Bottom of the lowest band, from local energies, in a centred rectangular lattice with plane group cm

A particle in the infinite continuum has H = −∇² + V, where

V = −2.5 C₁ + 2 C₂
C₁ = cos x sin y
C₂ = cos 2x sin 2y

The coordinates are the phases bᵢ·r of the conventional cell's reciprocal basis, so ∇² = ∂x² + 1.5∂y², with energies in units of ħ²b₁²/2m. Reciprocal vectors G = (h, j) have integer entries with h + j even, and |G|² = h² + 1.5j². Bound the least energy E₀, which is measured from V's mean.

Bounds are rounded outwards (lower ones down, upper ones up). Percentages come from the printed numbers.

Term by term V ≥ −(2.5×1 + 2×1) = −4.5, and subdividing the cell proves V ≥ v = −3.93. To improve on E₀ ≥ −3.93, write H = (∇ + ∇S)†·(∇ + ∇S) + ε, with S real and periodic. Here ε = V + ∇²S − |∇S|² is the local energy of exp(−S). The first term is nonnegative and annihilates exp(−S), so min ε ≤ E₀ ≤ max ε (Barta).

Build S from C₁ and C₂. Each symmetrized wave C below has −∇²C = tC, so its coefficient in ∇Cᵢ·∇Cⱼ is that in CᵢCⱼ times (tᵢ + tⱼ − t)/2.

wave | t | size at most
C₁ | 2.5 | 1
C₂ | 10 | 1
C₃ = cos x cos y | 2.5 | 1
C₄ = cos 2x | 4 | 1
C₅ = cos 2y | 6 | 1
C₆ = cos 2x cos 2y | 10 | 1
C₇ = cos 3x cos y | 10.5 | 1
C₈ = cos x cos 3y | 14.5 | 1
C₉ = cos 4x | 16 | 1
C₁₀ = cos 3x cos 3y | 22.5 | 1
C₁₁ = cos 4y | 24 | 1
C₁₂ = cos 4x cos 4y | 40 | 1

C₁² = 1/4 + (1/4) C₄ − (1/4) C₅ − (1/4) C₆, so |∇C₁|² = 5/8 + (1/8) C₄ + (1/8) C₅ + (5/8) C₆
C₁C₂ = (1/4) C₃ + (1/4) C₇ − (1/4) C₈ − (1/4) C₁₀, so ∇C₁·∇C₂ = (5/4) C₃ + (1/4) C₇ + (1/4) C₈ + (5/4) C₁₀
C₂² = 1/4 + (1/4) C₉ − (1/4) C₁₁ − (1/4) C₁₂, so |∇C₂|² = 5/2 + (1/2) C₉ + (1/2) C₁₁ + (5/2) C₁₂

For S = s₁C₁ + s₂C₂, ε has mean −0.625 s₁² − 2.5 s₂², and its terms include C₁ times −2.5 − 2.5 s₁ and C₂ times 2 − 10 s₂.

The coefficients −1 and 0.2 would make ∇²S cancel V. Tuned for a term-by-term estimate, S = −0.43 C₁ + 0.2 C₂ gives
ε = −0.2155625 − 1.425 C₁ + 0.215 C₃ − 0.0231125 C₄ − 0.0231125 C₅ − 0.1155625 C₆ + 0.043 C₇ + 0.043 C₈ − 0.02 C₉ + 0.215 C₁₀ − 0.02 C₁₁ − 0.1 C₁₂.
The waves add up to at most 2.2428 in size, so E₀ ≥ −2.459.

Tuned for the true minimum, S = −0.52 C₁ + 0.18 C₂ gives
ε = −0.25 − 1.2 C₁ + 0.2 C₂ + 0.234 C₃ − 0.0338 C₄ − 0.0338 C₅ − 0.169 C₆ + 0.0468 C₇ + 0.0468 C₈ − 0.0162 C₉ + 0.234 C₁₀ − 0.0162 C₁₁ − 0.081 C₁₂.
At (0, π/2), ε ≈ −1.394, and subdivision proves −1.416 ≤ ε ≤ 1.25 everywhere.

Since min ε is concave in S, it can be maximized numerically, and then proved by subdivision. The listed waves join S in order of their terms' sizes in the last ε above. The shortfall is measured from the upper end of −0.6894 ≤ E₀ ≤ −0.6893, which Ritz's method and a Schur complement give in 439 fully symmetric functions (the ground state is positive, so it has that symmetry).

waves in S | rounded coefficients of C₁, C₂ | E₀ ≥ | relative shortfall | time
C₁ and C₂ | −0.52, 0.18 | −1.411 | 105% | 21 ms
+ C₃, C₁₀ | −0.74, 0.16 | −0.999 | 45% | 27 ms
+ C₆, C₇, C₁₂ | −0.83, 0.16 | −0.894 | 30% | 29 ms
+ C₄, C₅, C₈, C₉, C₁₁ | −0.83, 0.16 | −0.813 | 18% | 82 ms
+ 12 more from the previous row's ε | −0.85, 0.17 | −0.761 | 10% | 0.2 s
+ 24 more from the previous row's ε | −0.87, 0.17 | −0.736 | 6.8% | 0.6 s

The dual of the first row minimizes the energy over densities subject only to the uncertainty relation ⟨−∇²⟩ ≥ (25/16) ⟨C₁⟩²/⟨5/8 + (1/8) C₄ + (1/8) C₅ + (5/8) C₆⟩ and those for other mixtures of C₁ and C₂. These means are uncertified:

mean of | relaxed density | ground state
C₁ | 0.57 | 0.43
C₂ | −0.32 | −0.12
−∇² | 0.66 | 0.62

Second-order perturbation theory gives −2.5²×(1/4)/2.5 − 2²×(1/4)/10 ≈ −0.7250, which is provably too low, by about 5.2% of |E₀|.